An electron and a repulsive charge in a hard sphere with an electric field and a magnetic field

In atomic units and without spin, H = ½(p + A)² + 1/r + 0.8z, with A = ½(−y, x, 0), in the continuum ball r < 2, with ψ = 0 at its wall. Enclose E, the lowest level with L_z = 0. Levels are counted within that sector.

Bounds are rounded outwards (lower ones and floors down, upper ones up). Gaps come from the printed numbers.

Split off U = 0.8z + 0.125(x² + y²), which is at least −1.6 in the ball. The rest, including ½L_z, separates, and local energies bound its first levels:
level | orbital | at least | with U = −1.6
1 | 1s | 2.363 | 0.763
2 | 2p | 3.430 | 1.830
3 | 3d | 4.961 | 3.361
4 | 2s | 6.433 | 4.833

Try f = (2 − r)Y(0, 0), where Y(ℓ, m) are normalized spherical harmonics with Condon–Shortley signs.
  zY(0, 0) = r[(√3/3)Y(1, 0)], and ⟨r⟩ = 1.
  (x² + y²)Y(0, 0) = r²[(2/3)Y(0, 0) − (2√5/15)Y(2, 0)], and ⟨r²⟩ = 8/7.
With ⟨½p²⟩ = 5/4 and ⟨1/r⟩ = 5/4, E ≤ 1.25 + 1.25 + 2/21 ≤ 2.596, and the variance is 2.066. Temple's bound E ≥ ⟨H⟩ − variance/(ρ − ⟨H⟩) needs a floor ρ under level 2 but above ⟨H⟩, and 1.830 is too low.

To raise it, replace U by sU − 1.6(1 − s), so that every level rises with s. A floor ρ for one level then stays valid at larger s. There, each negative root of (H − ρ)v = μ(H − ρ)²v in a basis gives a floor ρ + 1/μ for one of the levels below (Lehmann). With 105 polynomials, and each s chosen beforehand from their Ritz values:
s | floor used | new floors, from level 1 | seconds, given the matrices
0.8 | 4.833 for level 4 | 1.969, 3.209, 4.731 | 0.004
1 | 4.731 for level 3 | 2.227, 3.559 | 0.004
With ρ = 3.559 as the floor for level 2, the single function f gives about 2.5952 − 2.066/0.9638, so E ≥ 0.4. Three orthogonal functions, each normalized, do better:
function | row of H | row of H² | coefficient
(2 − r)Y(0, 0) | 2.5952, −0.5984, 0.4938 | 8.801, −9.240, 2.891 | 5
(2 − r)(r − 1)Y(0, 0) | −0.5984, 7.1111, 0.3266 | −9.240, 74.352, 3.271 | 1
r(2 − r)Y(1, 0) | 0.4938, 0.3266, 3.5833 | 2.891, 3.271, 15.277 | −1
That mixture has ⟨H⟩ ≈ 63.9992/27 ≈ 2.3703, ⟨H²⟩ ≈ 181.802/27 ≈ 6.733 and variance 1.11, so 1.43 ≤ E ≤ 2.38.

Lehmann's lower bound is Temple's for the best mixture. Here it and Ritz's upper bound use polynomials in r, x, y and z that vanish at the wall, and Δ ≈ 1.33 is the distance to level 2.
degree | functions | Lehmann from 3.559 | Ritz | gap/Δ | seconds, given the matrices
1 | 1 | 0.4 | 2.6 | 1.7 | 0.003
2 | 3 | 1.52 | 2.30 | 0.59 | 0.003
3 | 6 | 2.198 | 2.241 | 0.032 | 0.003
4 | 10 | 2.2219 | 2.2278 | 0.0044 | 0.003
5 | 15 | 2.22683 | 2.22715 | 2.4e-4 | 0.003
7 | 28 | 2.2270865 | 2.2270896 | 2.3e-6 | 0.004
9 | 45 | 2.2270895016 | 2.2270895062 | 3.5e-9 | 0.004
The first floor, 1.830, is below E itself.

The best function has ⟨z⟩ ≈ −0.552 (f has 0) and ⟨x² + y²⟩ ≈ 0.762 (f has 0.762), and its largest weights are 0.8193 on Y(0, 0), 0.1710 on Y(1, 0), 0.0094 on Y(2, 0), 2.7e-4 on Y(3, 0) and 5.0e-6 on Y(4, 0) (uncertified).

Scaling the applied fields:
factor | steps in s | level 2's floor before | after | lower | upper
0.1 | 1 | 3.270 | 3.431 | 2.36219 | 2.36220
0.3 | 1 | 2.950 | 3.443 | 2.35028 | 2.35029
0.7 | 1 | 2.310 | 3.496 | 2.29365 | 2.29366
1 | 2 | 1.830 | 3.559 | 2.22708 | 2.22709
1.3 | 2 | 1.350 | 3.634 | 2.14450 | 2.14451